Relaxation rate of a birth–death process with division

A count n = 0, 1, 2, … rises by one at rate b(n) = 4 + n (inflow + division) and falls by one at rate d(n) = 0.02n(n − 1)(n − 2) + 0.2n(n + 5) (three-body loss + recombination with an excess partner). Bound the generator's gap Δ, with no cut-off on n.

Bounds are rounded outwards (lower ones down, upper ones up), and the constant B in Hardy's inequality is rounded up. Percentages come from the printed bounds.

For any observable f, the differences f(n+1) − f(n) decay under a tridiagonal matrix whose row n is −d(n), a(n) = b(n) + d(n+1), −b(n+1). Constants drop out, so its lowest level is Δ. A positive trial vector with successive ratios v(n) gives Chen's Barta-type bound Δ ≥ inf κ(n), κ = a(n) − d(n)/v(n−1) − b(n+1)v(n).
With v = 1, κ = 0.06n² + 0.34n + 0.2, and runs 0.2, 0.6, 1.12, 1.76, 2.52, 3.4, …. Its least value is at n = 0, so Δ ≥ 1/5.

From π(n+1)/π(n) = b(n)/d(n+1), the equilibrium π runs 0.030, 0.099, 0.177, 0.216, 0.196, 0.140, 0.081, 0.039, 0.015, 0.0052, …, with median 3. Hardy's inequality gives Δ ≥ 1/(4B), where B is the largest product of a tail's probability and the resistance Σ1/(πb) between it and the median. From the unrounded π, the largest on each side are 0.129 × 2.96 for n ≤ 1 and 0.283 × 1.30 for n ≥ 5. So Δ ≥ 1/(4 × 0.382) ≥ 0.654.

To force κ ≥ x, take p(n) = b(n+1)v(n) from the pivots p(n) = a(n) − x − b(n)d(n)/p(n−1):
n | b | d | a | p at x = 1.89, rounded down | at 1.9, up
0 | 4 | 0 | 5.2 | 3.31 | 3.3
1 | 5 | 1.2 | 7.8 | 4.097 | 4.082
2 | 6 | 2.8 | 10.92 | 4.929 | 4.905
3 | 7 | 4.92 | 14.68 | 5.802 | 5.759
4 | 8 | 7.68 | 19.2 | 6.72 | 6.632
5 | 9 | 11.2 | 24.6 | 7.71 | 7.501
6 | 10 | 15.6 | 31 | 8.876 | 8.303
7 | 11 | 21 | 38.52 | 10.6 | 8.799
8 | 12 | 27.52 | 47.28 | 14.23 | 7.849
9 | 13 | 35.28 | 57.4 | – | −2.932
As p(8) ≥ b(9), continue with v = 1. Then κ(9 + j) − 1.89 ≥ 0.06j² + 1.42j + 6.23 ≥ 0, so Δ ≥ 1.89. The pivot −2.932 shows that a finite block has a level at or below 1.9, so Δ ≤ 1.9.

The same two tests, with x optimized:
pivots kept | tail v | Δ ≥ | Δ ≤ | width over the best upper bound | seconds
2 | 1 | 0.518 | 3.73 | 169% | 0.04
4 | 1 | 1.24 | 2.53 | 68% | 0.04
6 | 1 | 1.75 | 2.08 | 17% | 0.04
8 | 1 | 1.881 | 1.926 | 2.4% | 0.04
10 | 1 | 1.89572 | 1.8993 | 0.19% | 0.04
12 | 1 | 1.89660 | 1.89677 | 0.0090% | 0.04
14 | 1 | 1.89663 | 1.89664 | <0.001% | 0.04

So 1.89663 ≤ Δ ≤ 1.89664, a width of under 0.001% of the upper bound. Hardy reaches 34% of that bound, and v = 1 reaches 11%. The test function n has ⟨b⟩/Var n ≈ 7.53/3.34, about 1.19 times that bound (uncertified).